H₇⁶⁺ as a centred octahedron: a lower bound from the local energy of a combination of Slater functions

An electron moves around these fixed nuclei, with positions (x, y, z) in bohr:
  1: charge 1 at (0, 0, 0)
  2: charge 1 at (2.8, 0, 0)
  3: charge 1 at (0, 2.8, 0)
  4: charge 1 at (−2.8, 0, 0)
  5: charge 1 at (0, −2.8, 0)
  6: charge 1 at (0, 0, 2.8)
  7: charge 1 at (0, 0, −2.8)
E is the ground-state energy. In atomic units, without the constant repulsion between the nuclei, H = −∇²/2 + V, where V is the sum over the nuclei of −(charge)/(distance from the nucleus). Write Δ for ∇².
A variational calculation with many Gaussians gives E ≈ −2.6414 (computed). The task is to prove a lower bound without a basis set.

Terms that are alike share a coefficient, and are written as sums:
  Σ is over all the nuclei
  Σ_A is over nucleus 1
  Σ_B is over nuclei 2, 3, 4, 5, 6 and 7
  Σ_K is over the pairs (1, 2), (1, 3), (1, 4), (1, 5), (1, 6) and (1, 7), 2.8 apart
  Σ_L is over the pairs (2, 3), (2, 5), (2, 6), (2, 7), (3, 4), (3, 6), (3, 7), (4, 5), (4, 6), (4, 7), (5, 6) and (5, 7), 4.0 apart
  Σ_T is over the triples (1, 2, 3), (1, 2, 5), (1, 2, 6), (1, 2, 7), (1, 3, 4), (1, 3, 6), (1, 3, 7), (1, 4, 5), (1, 4, 6), (1, 4, 7), (1, 5, 6) and (1, 5, 7)
  Σ_U is over the triples (2, 3, 6), (2, 3, 7), (2, 5, 6), (2, 5, 7), (3, 4, 6), (3, 4, 7), (4, 5, 6) and (4, 5, 7)
Inside a sum, a, b and d are the electron's distances from the first, second and third nucleus. So |∇a| = 1 and Δa = 2/a, and c = ∇a·∇b is the cosine of the angle between the directions to the two nuclei. Also r² = x² + y² + z².

For a positive function P, which may have cusps but no kink across a surface, the local energy of φ = P is
  W = Hφ/φ = V − ΔP/(2P).
For any state ψ, integration by parts gives ⟨ψ|H − W|ψ⟩ = ∫|∇ψ − ψ∇φ/φ|²/2 ≥ 0, so E ≥ inf W (Barta's inequality). If P is a linear combination of fixed functions, W ≥ a given bound is one linear constraint on the coefficients for each point, so the best bound comes from linear programs, and needs no integrals. Only a few constraints are active. Adding a multiple of f to P changes W at the rate ((V − W)f − Δf/2)/P. The sum of these rates, weighted by the active constraints' Lagrange multipliers, is the rate at which the best bound starts to change, so it gives the coefficient's sign. The exception is an f that outgrows P far away, as a negative coefficient would then make P negative. Limits are for ε → 0⁺. Where W diverges, the constraint is that its leading coefficient is not negative, and the rates are those of that coefficient. The rates use the printed coefficients. Multipliers and optimized values are only computed. The multipliers add up to 1, apart from those where W diverges, and negligible ones are left out. “Proved” means that P > 0 and W ≥ the bound were verified for all configurations by interval arithmetic on boxes, with 1/r as a coordinate far away, and with each pole bounded through its coefficient. Proved bounds are rounded down, and the gaps and their percentages come from the bounds and E as printed.

Far away, W tends to −k²/2 if P falls off as exp(−kr), so the bound can only approach E if k ≤ √(−2E) ≈ 2.30. Start with equal orbitals on all the nuclei, P = Σ(exp(−2.1a)). At a nucleus, W has a pole with coefficient 2.1/P minus the charge. For one nucleus of each kind:
  nucleus 1: P ≈ 1.017, coefficient 1.065
  nucleus 2: P ≈ 1.004, coefficient 1.092
No pole is negative, and E ≥ −3.77 is proved, which leaves a gap of 1.1 to the computed E. W is lowest at (1, 1, 1), 1.7 from nucleus 1, which is constraint (1).

Each new term comes from a scan of simple ones, with exponents and constants sized from the variational calculation. Every candidate in turn is added, with all the coefficients roughly optimized, and is set aside if that fails or makes them very large. One of the rest is picked by how close its bound comes to the computed E, with a penalty for a long formula. The other candidates shown are sampled afterwards, favouring those that gain, but leaving out any that beat it or nearly tie. Pairs of the candidates shown are tried too, though some may be skipped. A pair is kept only if it looks clearly better than those tried that include the term picked and have no tiny coefficient. The search also tries dropping a term that it added earlier. These tries are reported only when they are adopted.

Round 1. About 60 candidates are tried for a term βf, including these:
  f = Σ_K((a − b)² exp(−1.05a − 1.05b)), Δf = Σ_K((4(a − b)/a − 2.1(a − b)²/a − 4(a − b)/b − 2.1(a − b)²/b + 4(1 − c) + 2.205(1 + c)(a − b)²) exp(−1.05a − 1.05b)).
  f = Σ_L((a − b) exp(−2.1a) + (b − a) exp(−2.1b)), Δf = Σ_L((2/a − 4.2(a − b)/a − 2/b + 4.2(c − 1) + 4.41(a − b)) exp(−2.1a) + (−2/a + 2/b − 4.2(b − a)/b + 4.2(c − 1) + 4.41(b − a)) exp(−2.1b)).
  f = Σ_K((a + b) exp(−1.05a − 1.05b)), Δf = Σ_K((2/a − 2.1(a + b)/a + 2/b − 2.1(a + b)/b − 4.2(1 + c) + 2.205(1 + c)(a + b)) exp(−1.05a − 1.05b)). It outgrows P far away, so β ≥ 0.
  f = Σ_K(exp(−2.1a − 1.05b)), Δf = Σ_K((−4.2/a − 2.1/b + 1.1025(5 + 4c)) exp(−2.1a − 1.05b)).
  f = Σ_U(abd exp(−0.7a − 0.7b − 0.7d)). It outgrows P far away, so β ≥ 0.
  f = Σ_K(exp(−1.05a − 2.1b)), Δf = Σ_K((−2.1/a − 4.2/b + 1.1025(5 + 4c)) exp(−1.05a − 2.1b)).
With all the coefficients optimized again:
  f | rate at (1) | best β | bound
  Σ_K((a − b)² exp(−1.05a − 1.05b)) | −1.1 | −0.13 | −3.65
  Σ_L((a − b) exp(−2.1a) + (b − a) exp(−2.1b)) | 4.5 | 0.051 | −3.54
  Σ_K((a + b) exp(−1.05a − 1.05b)) | 5.0 | 2.3 | −2.78
  Σ_K(exp(−2.1a − 1.05b)) | −0.050 | no gain (meaning under about 1% of what is left to gain)
  Σ_U(abd exp(−0.7a − 0.7b − 0.7d)) | 9.8 | 0.63 | −3.09
  Σ_K(exp(−1.05a − 2.1b)) | −0.020 | no gain
Keep Σ_K((a + b) exp(−1.05a − 1.05b)), so that P = Σ(exp(−2.1a)) + β Σ_K((a + b) exp(−1.05a − 1.05b)).
With β = 2.4, E ≥ −2.777 is proved, which leaves a gap of 0.14.
At the optimum, the active constraint is:
  (1) (0, 0, 0.62), 0.62 from nucleus 1: multiplier 1

Round 2. About 60 candidates are tried for a term γf, including these:
  f = Σ_A(a² exp(−3a)), Δf = Σ_A((6 − 18a + 9a²) exp(−3a)).
  f = Σ_K((a − b)² exp(−1.05a − 1.05b)).
  f = exp(−3√(2 + r²)), Δf = (9r²/(2 + r²) + 3r²/((2 + r²)√(2 + r²)) − 9/√(2 + r²)) exp(−3√(2 + r²)).
  f = Σ_K(b² exp(−2.1a)), Δf = Σ_K((6 − 4.2b²/a + 4.41b² − 8.4bc) exp(−2.1a)). It outgrows P far away, so on its own it needs γ ≥ 0.
  f = Σ_B(exp(−3a)), Δf = Σ_B((9 − 6/a) exp(−3a)).
With all the coefficients optimized again:
  f | rate at (1) | best γ | bound
  Σ_A(a² exp(−3a)) | 0.045 | 0.83 | −2.734
  Σ_K((a − b)² exp(−1.05a − 1.05b)) | 0.24 | 4.8 | −2.710
  exp(−3√(2 + r²)) | 0.0062 | 16 | −2.712
  Σ_K(b² exp(−2.1a)) | 1.2 | 0.16 | −2.752
  Σ_B(exp(−3a)) | −0.0057 | −0.47 | −2.774
Some of their pairs, including the one that looked best, as γf + δg:
  f | g | best γ, δ | bound
  Σ_K((a − b)² exp(−1.05a − 1.05b)) | Σ_K(b² exp(−2.1a)) | 4.6, 0.0034 | −2.710
  Σ_A(a² exp(−3a)) | Σ_K((a − b)² exp(−1.05a − 1.05b)) | 3.7, 5.9 | −2.705
  Σ_A(a² exp(−3a)) | Σ_B(exp(−3a)) | 0.88, −0.49 | −2.724
  Σ_A(a² exp(−3a)) | Σ_K(b² exp(−2.1a)) | 9.4, 0.20 | −2.680
Keep Σ_A(a² exp(−3a)) and Σ_K(b² exp(−2.1a)), so that P = Σ(exp(−2.1a)) + β Σ_K((a + b) exp(−1.05a − 1.05b)) + γ Σ_A(a² exp(−3a)) + δ Σ_K(b² exp(−2.1a)).
With δ = 0.19, γ = 9 and β = 12.3, E ≥ −2.681 is proved, which leaves a gap of 0.040.

Round 3. About 55 candidates are tried for a term ηf, including these:
  f = Σ_K(exp(−1.05a − 1.05b)/(a + b)), Δf = Σ_K((−2.1/(a(a + b)) − 2.1/(b(a + b)) + 2.205(1 + c)/(a + b) − 2/(a(a + b)²) − 2/(b(a + b)²) + 4.2(1 + c)/(a + b)² + 4(1 + c)/(a + b)³) exp(−1.05a − 1.05b)).
  f = Σ_K(exp(−2.1b)/(3 + a)), Δf = Σ_K((−4.2/(b(3 + a)) + 4.41/(3 + a) − 2/(a(3 + a)²) + 4.2c/(3 + a)² + 2/(3 + a)³) exp(−2.1b)).
  f = Σ_K(exp(−2.1b)/(1 + a)), Δf = Σ_K((−4.2/(b(1 + a)) + 4.41/(1 + a) − 2/(a(1 + a)²) + 4.2c/(1 + a)² + 2/(1 + a)³) exp(−2.1b)).
  f = Σ_A(a² exp(−6a)), Δf = Σ_A((6 − 36a + 36a²) exp(−6a)).
  f = Σ_A(exp(−6a)), Δf = Σ_A((36 − 12/a) exp(−6a)).
With all the coefficients optimized again:
  f | best η | bound
  Σ_K(exp(−1.05a − 1.05b)/(a + b)) | −0.61 | −2.680
  Σ_K(exp(−2.1b)/(3 + a)) | no gain
  Σ_K(exp(−2.1b)/(1 + a)) | no gain
  Σ_A(a² exp(−6a)) | 8.5 | −2.672
  Σ_A(exp(−6a)) | −1.2 | −2.668
Keep Σ_A(exp(−6a)), so that P = Σ(exp(−2.1a)) + β Σ_K((a + b) exp(−1.05a − 1.05b)) + γ Σ_A(a² exp(−3a)) + δ Σ_K(b² exp(−2.1a)) + η Σ_A(exp(−6a)).
With η = −1.2, δ = 0.164, γ = 8 and β = 13, E ≥ −2.669 is proved, which leaves a gap of 0.028.
At the optimum, the active constraints are:
  (1) (0.8, 0.8, 0.8), 1.4 from nucleus 1: multiplier 0.53
  (2) (0, 1.1, 0), 1.1 from nucleus 1: multiplier 0.31
  (3) (0, 0.36, 0), 0.36 from nucleus 1: multiplier 0.14
  (4) (2.5, 0, 0), 0.30 from nucleus 2: multiplier 0.02
  (5) (ε, 0, 0), on nucleus 1: the coefficient of 1/ε in W, multiplier 0.021

Round 4. So far k = 2.1. Try other values in P = Σ(exp(−ka)) + β Σ_K((a + b) exp(−0.5ka − 0.5kb)) + γ Σ_A(a² exp(−3a)) + δ Σ_K(b² exp(−ka)) + η Σ_A(exp(−6a)), optimizing the coefficients for each:
  k = 1.6: −2.7957
  k = 1.8: −2.7526
  k = 1.9: −2.7208
  k = 2.1: −2.6677
  k = 2.2: −2.7259
So k stays at 2.1.

Round 5. About 50 candidates are tried for a term ζf, including these:
  f = Σ_K(ab exp(−1.05a − 1.05b)), Δf = Σ_K((2a/b + 2b/a − 2.1a(2 + c) − 2.1b(2 + c) + 2c + 2.205ab(1 + c)) exp(−1.05a − 1.05b)).
  f = Σ_T(abd exp(−0.7a − 0.7b − 0.7d)). It outgrows P far away, so ζ ≥ 0.
  f = Σ_L(exp(−1.05a − 1.05b)/(a + b)), Δf = Σ_L((−2.1/(a(a + b)) − 2.1/(b(a + b)) + 2.205(1 + c)/(a + b) − 2/(a(a + b)²) − 2/(b(a + b)²) + 4.2(1 + c)/(a + b)² + 4(1 + c)/(a + b)³) exp(−1.05a − 1.05b)).
  f = Σ_L(exp(−1.5a − 1.5b)), Δf = Σ_L((−3/a − 3/b + 4.5 + 4.5c) exp(−1.5a − 1.5b)).
With all the coefficients optimized again:
  f | rates at (1), (2), (3), (4), (5) | weighted sum | best ζ | bound
  Σ_K(ab exp(−1.05a − 1.05b)) | 0.0206, 0.0108, −0.0753, −0.157, −0.0466 | −0.00039 | no gain
  Σ_T(abd exp(−0.7a − 0.7b − 0.7d)) | 0.061, 0.011, −0.23, −0.54, −0.098 | −0.0093 | no gain
  Σ_L(exp(−1.05a − 1.05b)/(a + b)) | −0.00035, −0.00062, −0.0013, 0.0078, −0.00031 | −0.00041 | −12 | −2.6636
  Σ_L(exp(−1.5a − 1.5b)) | −0.00029, −0.00044, −0.00071, 0.0069, −0.00014 | −0.00025 | −14 | −2.6641
Keep Σ_L(exp(−1.05a − 1.05b)/(a + b)), so that P = Σ(exp(−2.1a)) + β Σ_K((a + b) exp(−1.05a − 1.05b)) + γ Σ_A(a² exp(−3a)) + δ Σ_K(b² exp(−2.1a)) + η Σ_A(exp(−6a)) + ζ Σ_L(exp(−1.05a − 1.05b)/(a + b)).
With ζ = −11, η = −0.8, δ = 0.107, γ = 5 and β = 9.8, E ≥ −2.665 is proved, which leaves a gap of 0.024.
At the optimum, the active constraints are:
  (1) (1.1, 1.1, 1.1), 1.9 from nucleus 1: multiplier 0.53
  (2) (0, 0, 0.5), 0.50 from nucleus 1: multiplier 0.22
  (3) (0, 0, 0.9), 0.90 from nucleus 1: multiplier 0.19
  (4) (0, 2.35, 0), 0.45 from nucleus 3: multiplier 0.06
  (5) (ε, 0, 0), on nucleus 1: the coefficient of 1/ε in W, multiplier 0.033

Round 6. About 50 candidates are tried for a term κf, including these:
  f = Σ_L(ab exp(−1.5a − 1.5b)), Δf = Σ_L((2a/b + 2b/a − 6a − 6b + 2c + 4.5ab − 3ac − 3bc + 4.5abc) exp(−1.5a − 1.5b)).
  f = Σ_L(b² exp(−2.1a) + a² exp(−2.1b)), Δf = Σ_L((6 − 4.2b²/a + 4.41b² − 8.4bc) exp(−2.1a) + (6 − 4.2a²/b + 4.41a² − 8.4ac) exp(−2.1b)).
  f = Σ_K((a − b)² exp(−1.05a − 1.05b)).
  f = Σ_L(exp(−2.1a − 1.05b) + exp(−1.05a − 2.1b)), Δf = Σ_L((−4.2/a − 2.1/b + 1.1025(5 + 4c)) exp(−2.1a − 1.05b) + (−2.1/a − 4.2/b + 1.1025(5 + 4c)) exp(−1.05a − 2.1b)).
  f = Σ_L(exp(−1.05a − 1.05b)), Δf = Σ_L((−2.1/a − 2.1/b + 2.205(1 + c)) exp(−1.05a − 1.05b)).
  f = Σ_L(b exp(−2.1a) + a exp(−2.1b)), Δf = Σ_L((2/b − 4.2b/a + 4.41b − 4.2c) exp(−2.1a) + (2/a − 4.2a/b + 4.41a − 4.2c) exp(−2.1b)).
  f = Σ_T((a + b + d) exp(−0.7a − 0.7b − 0.7d)).
With all the coefficients optimized again:
  f | rates at (1), (2), (3), (4), (5) | weighted sum | best κ | bound
  Σ_L(ab exp(−1.5a − 1.5b)) | 0.0036, −0.0045, −0.0025, −0.011, −0.0015 | −0.00027 | no gain
  Σ_L(b² exp(−2.1a) + a² exp(−2.1b)) | −0.76, −0.24, −0.40, 2.0, −0.038 | −0.41 | no gain
  Σ_K((a − b)² exp(−1.05a − 1.05b)) | −0.043, 0.093, −0.029, 0.18, 0.14 | 0.0076 | 0.14 | −2.6632
  Σ_L(exp(−2.1a − 1.05b) + exp(−1.05a − 2.1b)) | −0.0013, −0.0014, −0.0015, 0.035, −0.00026 | 0.00081 | 8.7 | −2.6622
  Σ_L(exp(−1.05a − 1.05b)) | 0.00302, −0.00720, −0.00453, 0.0205, −0.00242 | 0.00031 | no gain
  Σ_L(b exp(−2.1a) + a exp(−2.1b)) | −0.21, −0.079, −0.12, 1.8, −0.014 | −0.044 | −0.035 | −2.6618
  Σ_T((a + b + d) exp(−0.7a − 0.7b − 0.7d)) | 0.042, −0.052, −0.0028, −0.030, −0.046 | 0.0070 | 0.36 | −2.6624
Some of their pairs, including the one that looked best, as κf + νg:
  f | g | best κ, ν | bound
  Σ_L(b exp(−2.1a) + a exp(−2.1b)) | Σ_T((a + b + d) exp(−0.7a − 0.7b − 0.7d)) | −0.030, 0.50 | −2.6581
  Σ_L(ab exp(−1.5a − 1.5b)) | Σ_K((a − b)² exp(−1.05a − 1.05b)) | −1.5, 0.21 | −2.6630
  Σ_L(b² exp(−2.1a) + a² exp(−2.1b)) | Σ_K((a − b)² exp(−1.05a − 1.05b)) | −0.00045, 0.13 | −2.6631
  Σ_L(ab exp(−1.5a − 1.5b)) | Σ_T((a + b + d) exp(−0.7a − 0.7b − 0.7d)) | −8.7, 2.3 | −2.6543
Keep Σ_L(ab exp(−1.5a − 1.5b)) and Σ_T((a + b + d) exp(−0.7a − 0.7b − 0.7d)), so that P = Σ(exp(−2.1a)) + β Σ_K((a + b) exp(−1.05a − 1.05b)) + γ Σ_A(a² exp(−3a)) + δ Σ_K(b² exp(−2.1a)) + η Σ_A(exp(−6a)) + ζ Σ_L(exp(−1.05a − 1.05b)/(a + b)) + κ Σ_L(ab exp(−1.5a − 1.5b)) + ν Σ_T((a + b + d) exp(−0.7a − 0.7b − 0.7d)).
With ν = 2.3, κ = −8.7, ζ = −4, η = −1.37, δ = 0.181, γ = 8.8 and β = 8.5, E ≥ −2.6546 is proved, which leaves a gap of 0.013.

In all, P = Σ(exp(−2.1a)) + 8.5 Σ_K((a + b) exp(−1.05a − 1.05b)) + 8.8 Σ_A(a² exp(−3a)) + 0.181 Σ_K(b² exp(−2.1a)) − 1.37 Σ_A(exp(−6a)) − 4 Σ_L(exp(−1.05a − 1.05b)/(a + b)) − 8.7 Σ_L(ab exp(−1.5a − 1.5b)) + 2.3 Σ_T((a + b + d) exp(−0.7a − 0.7b − 0.7d))
gives E ≥ −2.6546. The gap is 0.50% of the binding energy, −E.